Li₃Be¹²⁺ as a square: a lower bound from the local energy, built term by term

An electron moves around these fixed nuclei, with positions (x, y, z) in bohr:
  1: charge 4 at (0.134, 0.134, 0)
  2: charge 3 at (−0.226, 0.134, 0)
  3: charge 3 at (−0.226, −0.226, 0)
  4: charge 3 at (0.134, −0.226, 0)
E is the ground-state energy. In atomic units, without the constant repulsion between the nuclei, H = −∇²/2 + V, where V is the sum over the nuclei of −(charge)/(distance from the nucleus). Write Δ for ∇².
A variational calculation with many Gaussians gives E ≈ −32.83 (computed). The task is to prove a lower bound without a basis set.

Terms that are alike share a coefficient, and are written as sums:
  Σ is over all the nuclei
  Σ_A is over nucleus 1
  Σ_B is over nuclei 2 and 4
  Σ_C is over nucleus 3
  Σ_K is over the pairs (1, 2) and (1, 4), 0.36 apart
  Σ_L is over the pairs (2, 3) and (4, 3), 0.36 apart
  Σ_M is over the pair (1, 3), 0.51 apart
  Σ_N is over the pair (2, 4), 0.51 apart
  Σ_T is over the triples (1, 2, 3) and (1, 4, 3)
  Σ_U is over the triple (1, 2, 4)
Inside a sum, a, b and d are the electron's distances from the first, second and third nucleus. So |∇a| = 1 and Δa = 2/a, and c = ∇a·∇b is the cosine of the angle between the directions to the two nuclei. Also r² = x² + y² + z².

The local energy of φ = exp(−S) is
  W = Hφ/φ = V + ΔS/2 − |∇S|²/2.
For any state ψ, integration by parts gives ⟨ψ|H − W|ψ⟩ = ∫|∇ψ − ψ∇φ/φ|²/2 ≥ 0, so E ≥ inf W (Barta's inequality). Here S must be finite inside the region. It may have cusps, but no kink across a surface, which would add a delta function to W. W is concave in the coefficients of S, so optimizing them is a convex problem with one constraint for each configuration, and only a few constraints are active. Adding a multiple of f to S changes W at the rate Δf/2 − ∇S·∇f. It can raise the best bound by at most its coefficient times the sum of these rates, weighted by the active constraints' Lagrange multipliers. Limits are for ε → 0⁺. Where W diverges, the constraint is that its leading coefficient is not negative, and the rates are those of that coefficient. The rates use the printed coefficients. Multipliers and optimized values are only computed. The multipliers add up to 1, apart from those where W diverges, and negligible ones are left out. “Proved” means that W ≥ the bound was verified for all configurations by interval arithmetic on boxes, with 1/r as a coordinate far away, and with each pole bounded through its coefficient. Proved bounds are rounded down, and the gaps and their percentages come from the bounds and E as printed.

Start with S = α Σ_A(a) + β Σ_B(a) + γ Σ_C(a), a product of orbitals on all the nuclei. W's poles at the nuclei must not be negative, so α ≥ 4, β ≥ 3 and γ ≥ 3. But far away all the ∇a are parallel, so |∇S|² tends to at least 169, and the best bound is only −169/2. S needs each cusp only near its own nucleus.

Each new term comes from a scan of simple ones, with additive constants sized from the variational calculation. Every candidate in turn is added, with all the coefficients roughly optimized, and one is picked by how close its bound comes to the computed E, with a penalty for a long formula. The other candidates shown are sampled afterwards, favouring those that gain, but leaving out any that beat it or nearly tie. Pairs of the candidates shown are tried too, though some may be skipped. A pair is kept only if it looks clearly better than those tried that include the term picked and have no tiny coefficient. The search also tries dropping a term that it added earlier, or changing any additive constant in it. These tries are reported only when they are adopted.

Round 1. About 310 candidates are tried for a term δf, including these:
  f = ln(0.03 Σ_A(exp(−4a)) + Σ_B(exp(−4a)) + Σ_C(exp(−4a))).
  f = Σ_U(abd/(a + b + d)³).
  f = ln(1.5 Σ_A(exp(−4a)) + Σ_B(exp(−4a)) + Σ_C(exp(−4a))).
  f = Σ_M(b/(0.3 + a)), Δf = Σ_M(2/(b(0.3 + a)) − 2b/(a(0.3 + a)²) − 2c/(0.3 + a)² + 2b/(0.3 + a)³).
With all the coefficients optimized again:
  f | best δ | bound
  ln(0.03 Σ_A(exp(−4a)) + Σ_B(exp(−4a)) + Σ_C(exp(−4a))) | −1.8 | −39.8
  Σ_U(abd/(a + b + d)³) | 19 | −45.6
  ln(1.5 Σ_A(exp(−4a)) + Σ_B(exp(−4a)) + Σ_C(exp(−4a))) | −1.1 | −33.8
  Σ_M(b/(0.3 + a)) | −2.2 | −55.9
Keep ln(1.5 Σ_A(exp(−4a)) + Σ_B(exp(−4a)) + Σ_C(exp(−4a))), so that S = α Σ_A(a) + β Σ_B(a) + γ Σ_C(a) + δ ln(1.5 Σ_A(exp(−4a)) + Σ_B(exp(−4a)) + Σ_C(exp(−4a))).
With δ = −1.14, γ = 0.5, β = 0.46 and α = 0.93, E ≥ −33.82 is proved, which leaves a gap of 0.99 to the computed E.
At the optimum, the active constraints are:
  (1) (−0.06, −0.06, 0.18), 0.30 from nucleus 3: multiplier 0.65
  (2) (0.205, 0.205, 0), 0.10 from nucleus 1: multiplier 0.18
  (3) (0.15, −0.32, 0), 0.095 from nucleus 4: multiplier 0.17

Round 2. About 240 candidates are tried for a term ηf, including these:
  f = Σ_K((a − b)²/(a + b)²), Δf = Σ_K(4(a − b)/(a(a + b)²) − 4(a − b)/(b(a + b)²) + 4(1 − c)/(a + b)² − 4(a − b)²/(a(a + b)³) − 4(a − b)²/(b(a + b)³) + 12(1 + c)(a − b)²/(a + b)⁴).
  f = √(0.2 + r²), Δf = 3/√(0.2 + r²) − r²/((0.2 + r²)√(0.2 + r²)).
  f = ln(Σ_A(exp(−8a)) + 0.03 Σ_B(exp(−8a)) + Σ_C(exp(−8a))).
  f = ln(Σ(1/(0.5 + a))), for which, with m for the sum, ∇m = Σ((−1/(0.5 + a)²)∇a), Δm = Σ(2/(0.5 + a)³ − 2/(a(0.5 + a)²)) and Δf = Δm/m − |∇m|²/m².
  f = Σ_M(b/(1 + a)), Δf = Σ_M(2/(b(1 + a)) − 2b/(a(1 + a)²) − 2c/(1 + a)² + 2b/(1 + a)³).
One more from the sample is left out, because its weighted sum of rates is unreliable.
With all the coefficients optimized again:
  f | rates at (1), (2), (3) | weighted sum | best η | bound
  Σ_K((a − b)²/(a + b)²) | 6.1, 0.90, −2.9 | 3.6 | 0.0097 | −33.76
  √(0.2 + r²) | 1.3, −1.0, −1.5 | 0.41 | 1.6 | −33.32
  ln(Σ_A(exp(−8a)) + 0.03 Σ_B(exp(−8a)) + Σ_C(exp(−8a))) | 13, −26, 18 | 6.8 | 0.027 | −33.63
  ln(Σ(1/(0.5 + a))) | 0.16, 1.3, 0.27 | 0.38 | 0.94 | −33.43
  Σ_M(b/(1 + a)) | 1.56, −6.54, −0.0785 | −0.18 | −0.83 | −33.70
Keep √(0.2 + r²), so that S = α Σ_A(a) + β Σ_B(a) + γ Σ_C(a) + δ ln(1.5 Σ_A(exp(−4a)) + Σ_B(exp(−4a)) + Σ_C(exp(−4a))) + η√(0.2 + r²).
With η = 1.6, δ = −1.33, γ = 0.3, β = 0.03 and α = 0.26, E ≥ −33.35 is proved, which leaves a gap of 0.52.
At the optimum, the active constraints are:
  (1) (0.02, −0.41, 0), 0.22 from nucleus 4: multiplier 0.45
  (2) (0.02, −0.08, 0.05), 0.19 from nucleus 4: multiplier 0.27
  (3) (−0.055, 0.246, 0), 0.20 from nucleus 2: multiplier 0.18
  (4) (0.19, 0.19, 0), 0.079 from nucleus 1: multiplier 0.1

Round 3. About 230 candidates are tried for a term ζf, including these:
  f = Σ_C(1/(0.02 + a²)), Δf = Σ_C(8a²/(0.02 + a²)³ − 6/(0.02 + a²)²).
  f = Σ_M(ln(0.02 + (a − b)²)), Δf = Σ_M(4(a − b)/(a(0.02 + (a − b)²)) − 4(a − b)/(b(0.02 + (a − b)²)) + 4(1 − c)/(0.02 + (a − b)²) + 8(a − b)²(c − 1)/(0.02 + (a − b)²)²).
  f = Σ_L(ab/(a + b)), Δf = Σ_L(2a/(b(a + b)) + 2b/(a(a + b)) + 2c/(a + b) − 2a(2 + c)/(a + b)² − 2b(2 + c)/(a + b)² + 4ab(1 + c)/(a + b)³).
  f = ln(Σ_A(exp(−8a)) + 0.5 Σ_B(exp(−8a)) + Σ_C(exp(−8a))).
With all the coefficients optimized again:
  f | rates at (1), (2), (3), (4) | weighted sum | best ζ | bound
  Σ_C(1/(0.02 + a²)) | 200, 11, 62, 63 | 110 | 0.0015 | −33.20
  Σ_M(ln(0.02 + (a − b)²)) | −28, 140, −29, −40 | 16 | no gain (meaning under about 1% of what is left to gain)
  Σ_L(ab/(a + b)) | −1.9, 2.4, −0.10, −3.8 | −0.61 | −0.23 | −33.24
  ln(Σ_A(exp(−8a)) + 0.5 Σ_B(exp(−8a)) + Σ_C(exp(−8a))) | 19, 0.031, 6.6, −43 | 5.4 | 0.058 | −33.15
Keep ln(Σ_A(exp(−8a)) + 0.5 Σ_B(exp(−8a)) + Σ_C(exp(−8a))), so that S = α Σ_A(a) + β Σ_B(a) + γ Σ_C(a) + δ ln(1.5 Σ_A(exp(−4a)) + Σ_B(exp(−4a)) + Σ_C(exp(−4a))) + η√(0.2 + r²) + ζ ln(Σ_A(exp(−8a)) + 0.5 Σ_B(exp(−8a)) + Σ_C(exp(−8a))).
With ζ = 0.06, η = 1.8, δ = −1.53, γ = 0.206, β = −0.108 and α = 0.113, E ≥ −33.16 is proved, which leaves a gap of 0.33.
At the optimum, the active constraints are:
  (1) (−0.2, −0.2, 0.26), 0.26 from nucleus 3: multiplier 0.47
  (2) (0.04, −0.09, 0), 0.17 from nucleus 4: multiplier 0.31
  (3) (−0.32, 0.19, 0), 0.11 from nucleus 2: multiplier 0.12
  (4) (0.18, 0.18, 0), 0.065 from nucleus 1: multiplier 0.1

Round 4. About 230 candidates are tried for a term κf, including these:
  f = Σ_U(abd/(a + b + d)²).
  f = Σ_U(ln(a² + b² + d²)).
  f = Σ_M((a − b)⁴), Δf = Σ_M(8(a − b)³/a − 8(a − b)³/b + 24(1 − c)(a − b)²).
  f = Σ_C(√(0.02 + a²)), Δf = Σ_C(3/√(0.02 + a²) − a²/((0.02 + a²)√(0.02 + a²))).
  f = Σ_L((a − b)²), Δf = Σ_L(12 − 4a/b − 4b/a − 4c).
  f = Σ_U(1/(a + b + d)).
  f = Σ_M(1/(a² + b²)), Δf = Σ_M(−12/(a² + b²)² + 8a²/(a² + b²)³ + 8b²/(a² + b²)³ + 16abc/(a² + b²)³).
With all the coefficients optimized again:
  f | rates at (1), (2), (3), (4) | weighted sum | best κ | bound
  Σ_U(abd/(a + b + d)²) | −0.369, 0.0566, 0.221, 1.27 | −0.0024 | no gain
  Σ_U(ln(a² + b² + d²)) | −13, 36, −16, −8.6 | 2.3 | 0.0062 | −33.14
  Σ_M((a − b)⁴) | 0.40, 0.066, 0.0075, −7.2 | −0.51 | −0.027 | −33.14
  Σ_C(√(0.02 + a²)) | −0.29, 3.6, −2.1, −4.4 | 0.29 | 0.47 | −33.07
  Σ_L((a − b)²) | 0.96, 2.5, −3.1, −0.52 | 0.80 | 0.021 | −33.14
  Σ_U(1/(a + b + d)) | 6.2, −20, 9.1, 4.5 | −1.7 | −0.012 | −33.14
  Σ_M(1/(a² + b²)) | 52, −220, 56, 63 | −31 | −0.00067 | −33.14
Keep Σ_C(√(0.02 + a²)), so that S = α Σ_A(a) + β Σ_B(a) + γ Σ_C(a) + δ ln(1.5 Σ_A(exp(−4a)) + Σ_B(exp(−4a)) + Σ_C(exp(−4a))) + η√(0.2 + r²) + ζ ln(Σ_A(exp(−8a)) + 0.5 Σ_B(exp(−8a)) + Σ_C(exp(−8a))) + κ Σ_C(√(0.02 + a²)).
With κ = 0.47, ζ = 0.06, η = 1.9, δ = −1.55, γ = −0.26, β = −0.133 and α = 0.067, E ≥ −33.08 is proved, which leaves a gap of 0.25.
At the optimum, the active constraints are:
  (1) (0.19, −0.36, 0), 0.15 from nucleus 4: multiplier 0.3
  (2) (0.233, 0.054, 0), 0.13 from nucleus 1: multiplier 0.27
  (3) (−0.09, −0.09, 0), 0.19 from nucleus 3: multiplier 0.16
  (4) (−0.11, 0.01, 0), 0.17 from nucleus 2: multiplier 0.14
  (5) (−0.25, −0.25, 0.35), 0.35 from nucleus 3: multiplier 0.13
  (6) (ε − 0.226, −0.226, 0), on nucleus 3: εW → γ − 2.4δ − 7.45ζ − 3 (to three digits), multiplier 0.054

Round 5. About 210 candidates are tried for a term νf, including these:
  f = Σ_N((a − b)²/(a + b)²), Δf = Σ_N(4(a − b)/(a(a + b)²) − 4(a − b)/(b(a + b)²) + 4(1 − c)/(a + b)² − 4(a − b)²/(a(a + b)³) − 4(a − b)²/(b(a + b)³) + 12(1 + c)(a − b)²/(a + b)⁴).
  f = ln(Σ_A(exp(−8a)) + 5 Σ_B(exp(−8a)) + Σ_C(exp(−8a))).
  f = Σ_T(abd/(a + b + d)³).
  f = ln(Σ(1/(0.1 + a))), for which, with m for the sum, ∇m = Σ((−1/(0.1 + a)²)∇a), Δm = Σ(2/(0.1 + a)³ − 2/(a(0.1 + a)²)) and Δf = Δm/m − |∇m|²/m².
  f = ln(Σ(1/(0.5 + a)²)), for which, with m for the sum, ∇m = Σ((−2/(0.5 + a)³)∇a), Δm = Σ(6/(0.5 + a)⁴ − 4/(a(0.5 + a)³)) and Δf = Δm/m − |∇m|²/m².
One more from the sample is left out, because its weighted sum of rates is unreliable.
With all the coefficients optimized again:
  f | rates at (1), (2), (3), (4), (5), (6) | weighted sum | best ν | bound
  Σ_N((a − b)²/(a + b)²) | 3.8, 0.49, 14, 6.4, 0.89, 0 | 4.5 | 0.011 | −33.039
  ln(Σ_A(exp(−8a)) + 5 Σ_B(exp(−8a)) + Σ_C(exp(−8a))) | −1.0, 2.9, 0.69, −18, 35, −5.1 | 2.3 | 0.014 | −33.047
  Σ_T(abd/(a + b + d)³) | −0.26, 0.086, −1.0, −1.2, −0.17, 0.56 | −0.37 | −0.15 | −33.029
  ln(Σ(1/(0.1 + a))) | 8.2, 1.5, −3.9, −4.5, 8.0, −6.3 | 2.3 | 0.012 | −33.050
  ln(Σ(1/(0.5 + a)²)) | 5.6, −0.93, −5.7, −6.3, 8.6, −2.1 | 0.64 | 0.089 | −33.042
Keep Σ_T(abd/(a + b + d)³), so that S = α Σ_A(a) + β Σ_B(a) + γ Σ_C(a) + δ ln(1.5 Σ_A(exp(−4a)) + Σ_B(exp(−4a)) + Σ_C(exp(−4a))) + η√(0.2 + r²) + ζ ln(Σ_A(exp(−8a)) + 0.5 Σ_B(exp(−8a)) + Σ_C(exp(−8a))) + κ Σ_C(√(0.02 + a²)) + ν Σ_T(abd/(a + b + d)³).
With ν = −0.14, κ = 0.4, ζ = 0.06, η = 1.76, δ = −1.545, γ = −0.17, β = −0.122 and α = 0.122, E ≥ −33.04 is proved, which leaves a gap of 0.21.
At the optimum, the active constraints are:
  (1) (−0.16, −0.16, 0.28), 0.30 from nucleus 3: multiplier 0.43
  (2) (0.04, −0.12, 0), 0.14 from nucleus 4: multiplier 0.22
  (3) (0.04, 0.237, 0), 0.14 from nucleus 1: multiplier 0.22
  (4) (−0.34, 0.18, 0), 0.12 from nucleus 2: multiplier 0.13
  (5) (0.134 + ε, 0.134, 0), on nucleus 1: εW → α − 2.85δ − 7.45ζ + 0.558ν − 4 (to three digits), multiplier 0.58

Round 6. About 200 candidates are tried for a term τf, including these:
  f = Σ_L(1/(0.2 + ab)), Δf = Σ_L(−2a/(b(0.2 + ab)²) − 2b/(a(0.2 + ab)²) − 2c/(0.2 + ab)² + 2a²/(0.2 + ab)³ + 2b²/(0.2 + ab)³ + 4abc/(0.2 + ab)³).
  f = Σ_M((a − b)³), Δf = Σ_M(−6a²/b + 30a + 6b²/a − 30b − 12ac + 12bc).
  f = ln(Σ(1/(0.1 + a)²)), for which, with m for the sum, ∇m = Σ((−2/(0.1 + a)³)∇a), Δm = Σ(6/(0.1 + a)⁴ − 4/(a(0.1 + a)³)) and Δf = Δm/m − |∇m|²/m².
One more from the sample is left out, because its weighted sum of rates is unreliable.
With all the coefficients optimized again:
  f | rates at (1), (2), (3), (4), (5) | weighted sum | best τ | bound
  Σ_L(1/(0.2 + ab)) | 30, −52, 19, 21, 0 | 8.4 | 0.0092 | −32.991
  Σ_M((a − b)³) | 0.67, −0.16, 0.69, 0.19, 0.78 | 0.88 | 0.047 | −33.011
  ln(Σ(1/(0.1 + a)²)) | 15, −7.4, 7.5, 12, −18 | −2.4 | −0.0033 | −33.025
Keep Σ_L(1/(0.2 + ab)), so that S = α Σ_A(a) + β Σ_B(a) + γ Σ_C(a) + δ ln(1.5 Σ_A(exp(−4a)) + Σ_B(exp(−4a)) + Σ_C(exp(−4a))) + η√(0.2 + r²) + ζ ln(Σ_A(exp(−8a)) + 0.5 Σ_B(exp(−8a)) + Σ_C(exp(−8a))) + κ Σ_C(√(0.02 + a²)) + ν Σ_T(abd/(a + b + d)³) + τ Σ_L(1/(0.2 + ab)).
With τ = 0.009, ν = −0.13, κ = 0.3, ζ = 0.05, η = 1.77, δ = −1.522, γ = −0.038, β = −0.062 and α = 0.106, E ≥ −32.995 is proved, which leaves a gap of 0.17.

In all, S = 0.106 Σ_A(a) − 0.062 Σ_B(a) − 0.038 Σ_C(a) − 1.522 ln(1.5 Σ_A(exp(−4a)) + Σ_B(exp(−4a)) + Σ_C(exp(−4a))) + 1.77√(0.2 + r²) + 0.05 ln(Σ_A(exp(−8a)) + 0.5 Σ_B(exp(−8a)) + Σ_C(exp(−8a))) + 0.3 Σ_C(√(0.02 + a²)) − 0.13 Σ_T(abd/(a + b + d)³) + 0.009 Σ_L(1/(0.2 + ab))
gives E ≥ −32.995. The gap is 0.50% of the binding energy, −E.